Three qubits on a triangle with XX coupling, and two modes with anisotropic and transverse coupling

With Pauli matrices X, Y, Z and untruncated oscillators a and b, in units of a's quantum,
H = 0.25(Z₁ + Z₂) + 0.5Z₃ + X₁X₂ + X₁X₃ + X₂X₃ + a†a + 2b†b + [(0.4X₂ + 0.2iY₂)a† + h.c.] + (0.25(X₁ + X₃) − 0.5X₂)(b + b†).
Bound the ground energy E from below, by sums of squares and by constraints on the ground state's moments.

Bounds are rounded outwards (lower ones down, upper ones up). Gaps and percentages come from the printed numbers, unless stated otherwise.

H is real and commutes with Z₁Z₂Z₃(−1)^(a†a + b†b). A Ritz state with up to 8 quanta gives E ≤ −2.19907422, which is S ≈ 0.453 below the uncoupled level at −1.746. Dropping the squares A†A with A = 0.4X₂ + 0.2iY₂ + a and 2A†A with A = 0.125(X₁ + X₃) − 0.25X₂ + b leaves −0.3875 + 0.25Z₁ + 0.41Z₂ + 0.5Z₃ + 1.125(X₁X₂ + X₂X₃) + 0.9375X₁X₃, so E ≥ −2.3415, a gap of 0.31 S.

Any other squares A†A may be dropped too, if what remains acts on the qubits alone. Letting A combine a, a†, b, b† and qubit operators of the same symmetry gives −2.2178, closing 87% of that gap. Further terms in A, the best pair first, with the runners-up in brackets:
Z₁Z₂a and Z₁Z₂a†: −2.2047, 96% closed (in their place, the pair with Z₂Z₃a would reach about −2.2052 and that with Z₁Z₂Z₃a −2.2054).
Z₂Z₃b and Z₂Z₃b†: −2.2021, 98% closed (in their place, the pair with Z₂b would reach about −2.2022 and that with Y₁Y₂b −2.2023).
iX₁Y₂Z₃b and iX₁Y₂Z₃b†: −2.2015, 98% closed (in their place, the pair with Z₂Z₃a would reach about −2.2015 and that with iX₁Z₂Y₃b −2.2015).
iZ₁Y₂X₃a and iZ₁Y₂X₃a†: −2.2009, 99% closed (in their place, the pair with Z₁Z₃a would reach about −2.2011 and that with X₂X₃a −2.2011).
Y₁Z₂Y₃a and Y₁Z₂Y₃a†: −2.2002, 99% closed (in their place, the pair with Z₁Y₂Y₃a would reach about −2.2003 and that with Z₂a −2.2006).

Allowing every A that is linear in the oscillators is the same as minimizing ⟨H⟩ over moments of degree 2 with all ⟨A†A⟩ ≥ 0, and gives −2.1990779. An eigenstate also has ⟨[H, O]⟩ = 0, which that optimum violates. For example, with shares from unrounded bounds:
[H, X₁X₃ab] = −0.25(X₁a + X₃a) + 0.5X₁X₂X₃a − 0.4X₁X₂X₃b − 0.2iX₁Y₂X₃b − 3X₁X₃ab + iX₁Y₃ab + 0.5iY₁X₃ab has the mean 2.3e-4. Imposed alone, it closes under 1% of what is left.
[H, X₁X₃b²] = −0.5(X₁b + X₃b) + X₁X₂X₃b − 4X₁X₃b² + iX₁Y₃b² + 0.5iY₁X₃b² has the mean −2.3e-4. Imposed alone, it closes under 1% of what is left.
A ground state has ⟨O†[H, O]⟩ ≥ 0 as well, since O cannot lower its energy. The cases that limit the fourth moments are
O = a²: ⟨0.8X₂a†²a + 0.4iY₂a†²a + 2a†²a²⟩ ≤ 0.
O = ab: ⟨0.25(X₁a†b†a + X₃a†b†a) − 0.5X₂a†b†a + 0.4X₂a†b†b + 0.2iY₂a†b†b + 3a†b†ab⟩ ≤ 0.
O = b²: ⟨0.5(X₁b†²b + X₃b†²b) − X₂b†²b + 4b†²b²⟩ ≤ 0.

In the table O runs over the products whose commutator fits the degree, and ⟨Oᵢ†[H, Oⱼ]⟩ is a positive matrix. A row keeps the bound from a subset of its constraints if that came out higher.
constraints | moments | lower bound | gap/S | time
degree 2: squares | 251 | −2.1990779 | 8.1e-6 | 70 ms
and [H, O] | 251 | −2.19907457 | 7.7e-7 | 80 ms
and O†[H, O] | 251 | −2.19907457 | 7.7e-7 | 0.4 s
degree 4: squares alone | 1143 | −2.1990779 | 8.1e-6 | 3 s
and O†[H, O] for O = a², ab, b² | 1143 | −2.19907494 | 1.6e-6 | 4 s
and [H, O] | 1143 | −2.19907424 | 4.4e-8 | 6 s
and O†[H, O] | 1143 | −2.19907424* | 4.4e-8 | 40 s
*Proved, but the solver was too inaccurate to tell whether these constraints give more.
Squares of degree 4 alone gain nothing, as their quartic terms cannot cancel. The solver's residuals are bounded with the ground state's ‖aᵏψ‖ ≤ 0.6ᵏ and ‖bᵏψ‖ ≤ 0.5ᵏ, which follow from taking those powers for O. Maximizing ⟨H⟩ under the last row's constraints gives E ≤ −2.1978 with no trial state.

With ⟨H⟩ held below the Ritz bound, the sixth row encloses these moments of the equal mixture of ground states:
moment | first row's optimum (uncertified) | proved
⟨Z₁⟩ | −0.689 | [−0.6889, −0.6888]
⟨Z₂⟩ | −0.418 | [−0.4180, −0.4179]
⟨Z₃⟩ | −0.858 | [−0.8583, −0.8582]
⟨X₁X₂⟩ | −0.642 | [−0.6416, −0.6415]
⟨X₁X₃⟩ | 0.077 | [0.0769, 0.0770]
⟨X₂X₃⟩ | −0.390 | [−0.3904, −0.3903]
⟨X₂a⟩ | −0.369 | [−0.3685, −0.3684]
⟨iY₂a⟩ | 0.161 | [0.1605, 0.1606]
⟨X₁b⟩ | −0.275 | [−0.2750, −0.2749]